An expectation value from energy bounds for a quadratic-plus-quartic potential in four dimensions

(a) A particle in four dimensions has H = −∇² + V with V = 4r⁴ − r²/4 (ħ²/2m = 1). E₀ is its lowest energy with angular momentum ℓ = 2. Enclose ⟨r²⟩₀, the average in the eigenstate of energy E₀.
(b) As in (a), with V = 4r⁴ − r²/2.
(c) As in (a), with V = 4r⁴ − r².

Bounds are rounded outwards (lower ones down, upper ones up). Gaps and percentages come from the rounded numbers as printed.

(a) Writing ψ = r²Yf(r), with Y a spherical harmonic, makes f a radial function in 8 dimensions, with ∇²f = f″ + 7f′/r and weight r⁷.

If H + λO ≥ e, then E₀ + λ⟨O⟩₀ ≥ e. With an upper bound on E₀, each sign of λ bounds ⟨O⟩₀ from one side. Here O = r². The state f = e^(−ar²/2) has ⟨rⁿ⁺²⟩/⟨rⁿ⟩ = (n + 8)/(2a), and kinetic energy 4a. So ⟨H⟩ = 4a + 80/a² − 1/a, which has a minimum near a = 3.40, and a = 7/2 gives E₀ ≤ 14 + 320/49 − 2/7 = 992/49 < 20.245.

For real W(r), integrating ‖f′ + Wf‖² by parts gives H = A†A + U, with A = d/dr + W and U = V + div W − W², where div W = W′ + 7W/r (it is enough to treat f that vanish near r = 0). As A†A ≥ 0, H ≥ inf U, and a number lies under U if the difference can be written with no negative term.

With λ = 6, V becomes 4r⁴ + 23r²/4. For W = r²/2 + 10r/3,
  div W = 9r/2 + 80/3 and W² = r⁴/4 + 10r³/3 + 100r²/9
  U = 15r⁴/4 − 10r³/3 − 193r²/36 + 9r/2 + 80/3
  U − 45131/1728 = (r − 13/12)²(15r²/4 + 115r/24 + 3125/7488) + (379/1872)(r − 13/24)² ≥ 0
so H + 6O ≥ 45131/1728 > 26.117. Hence ⟨O⟩₀ ≥ (45131/1728 − 992/49)/6 > 0.978.

With λ = −2, V becomes 4r⁴ − 9r²/4. For W = 31r²/16 + 15/16,
  div W = 279r/16 + 105/(16r) and W² = 961r⁴/256 + 465r²/128 + 225/256
  U = 63r⁴/256 − 753r²/128 + 279r/16 − 225/256 + 105/(16r)
  r(U − 699/40) = 63r⁵/256 − 753r³/128 + 279r²/16 − 23493r/1280 + 105/16 = (r − 1)²[(r − 2)²(63r/256 + 2731/3072) + (1805/3072)(r − 208/95)²] + (363/1280)(r − 9/11)² ≥ 0
so H − 2O ≥ 699/40 = 17.475. Hence ⟨O⟩₀ ≤ (699/40 − 992/49)/(−2) = 5429/3920 < 1.385.

So 0.978 ≤ ⟨r²⟩₀ ≤ 1.385, a gap of 75% of the observable's standard deviation (0.543). Numerically (uncertified) ⟨r²⟩₀ ≈ 1.1955. On the same scale the lower bound misses it by 40%, and the upper by 35%.

(b) Take f = (1 + 4r²/3)φ with φ = e^(−13r²/6), so that f′/φ = −52r³/9 − 5r/3. Averaging over the normalized φ², ⟨rⁿ⁺²⟩/⟨rⁿ⟩ = 3(n + 8)/26, so ⟨r²⟩ = 12/13, ⟨r⁴⟩ = 180/169, ⟨r⁶⟩ = 3240/2197 and ⟨r⁸⟩ = 68040/28561. Then
  norm = ⟨16r⁴/9 + 8r²/3 + 1⟩ = 320/169 + 32/13 + 1 = 905/169
  kinetic = ⟨2704r⁶/81 + 520r⁴/27 + 25r²/9⟩ = 640/13 + 800/39 + 100/39 = 940/13
  potential = ⟨64r⁸/9 + 88r⁶/9 + 8r⁴/3 − r²/2⟩ = 483840/28561 + 31680/2197 + 480/169 − 6/13 = 963618/28561
and E₀ ≤ (940/13 + 963618/28561)/(905/169) < 19.804. That decimal is used below.

With λ = 2, V becomes 4r⁴ + 3r²/2. For W = 39r²/20 + 29/20,
  div W = 351r/20 + 203/(20r) and W² = 1521r⁴/400 + 1131r²/200 + 841/400
  U = 79r⁴/400 − 831r²/200 + 351r/20 − 841/400 + 203/(20r)
  r(U − 108/5) = 79r⁵/400 − 831r³/200 + 351r²/20 − 9481r/400 + 203/20 = (r − 1)²[(r − 3)²(79r/400 + 111/100) + 47r²/100 + 33r/25] + (1/25)(r − 2)² ≥ 0
so H + 2O ≥ 108/5 = 21.6. Hence ⟨O⟩₀ ≥ (108/5 − 19.804)/2 = 449/500 = 0.898.

With λ = −2, V becomes 4r⁴ − 5r²/2. For W = 77r²/40 + 37/40,
  div W = 693r/40 + 259/(40r) and W² = 5929r⁴/1600 + 2849r²/800 + 1369/1600
  U = 471r⁴/1600 − 4849r²/800 + 693r/40 − 1369/1600 + 259/(40r)
  r(U − 1717/100) = 471r⁵/1600 − 4849r³/800 + 693r²/40 − 28841r/1600 + 259/40 = (r − 1)²[(r − 2)²(471r/1600 + 613/800) + (r − 1053/640)² + 8843/81920] + (1/2)(r − 87/80)² + 47/12800 ≥ 0
so H − 2O ≥ 1717/100 = 17.17. Hence ⟨O⟩₀ ≤ (1717/100 − 19.804)/(−2) = 1317/1000 = 1.317.

So 0.898 ≤ ⟨r²⟩₀ ≤ 1.317, a gap of 77% of the observable's standard deviation (0.546). Numerically (uncertified) ⟨r²⟩₀ ≈ 1.2047. On the same scale the lower bound misses it by 56%, and the upper by 21%.

(c) Take f = (1 + 7r²/5)φ with φ = e^(−21r²/10), so that f′/φ = −147r³/25 − 7r/5. Averaging over the normalized φ², ⟨rⁿ⁺²⟩/⟨rⁿ⟩ = 5(n + 8)/42, so ⟨r²⟩ = 20/21, ⟨r⁴⟩ = 500/441, ⟨r⁶⟩ = 5000/3087 and ⟨r⁸⟩ = 25000/9261. Then
  norm = ⟨49r⁴/25 + 14r²/5 + 1⟩ = 20/9 + 8/3 + 1 = 53/9
  kinetic = ⟨21609r⁶/625 + 2058r⁴/125 + 49r²/25⟩ = 56 + 56/3 + 28/15 = 1148/15
  potential = ⟨196r⁸/25 + 231r⁶/25 + 6r⁴/5 − r²⟩ = 4000/189 + 2200/147 + 200/147 − 20/21 = 48340/1323
and E₀ ≤ (1148/15 + 48340/1323)/(53/9) < 19.201. That decimal is used below.

With λ = 2, V becomes 4r⁴ + r². For W = 39r²/20 + 7/5,
  div W = 351r/20 + 49/(5r) and W² = 1521r⁴/400 + 273r²/50 + 49/25
  U = 79r⁴/400 − 223r²/50 + 351r/20 − 49/25 + 49/(5r)
  r(U − 528/25) = 79r⁵/400 − 223r³/50 + 351r²/20 − 577r/25 + 49/5 = (r − 1)²[(r − 2)²(79r/400 + 237/200) + 33r/400 + 263/4800] + (22201/4800)(r − 155/149)² ≥ 0
so H + 2O ≥ 528/25 = 21.12. Hence ⟨O⟩₀ ≥ (528/25 − 19.201)/2 = 1919/2000 > 0.959.

With λ = −2, V becomes 4r⁴ − 3r². For W = 48r²/25 + 17/20,
  div W = 432r/25 + 119/(20r) and W² = 2304r⁴/625 + 408r²/125 + 289/400
  U = 196r⁴/625 − 783r²/125 + 432r/25 − 289/400 + 119/(20r)
  r(U − 16543/1000) = 196r⁵/625 − 783r³/125 + 432r²/25 − 34531r/2000 + 119/20 = (r − 1)²[(196/625)r(r − 2)² + (1176/625)(r − 7/4)² + r/125 + 1247/8000] + (141/1600)(r − 3/5)² ≥ 0
so H − 2O ≥ 16543/1000 = 16.543. Hence ⟨O⟩₀ ≤ (16543/1000 − 19.201)/(−2) = 1329/1000 = 1.329.

So 0.959 ≤ ⟨r²⟩₀ ≤ 1.329, a gap of 67% of the observable's standard deviation (0.553). Numerically (uncertified) ⟨r²⟩₀ ≈ 1.2235. On the same scale the lower bound misses it by 48%, and the upper by 19%.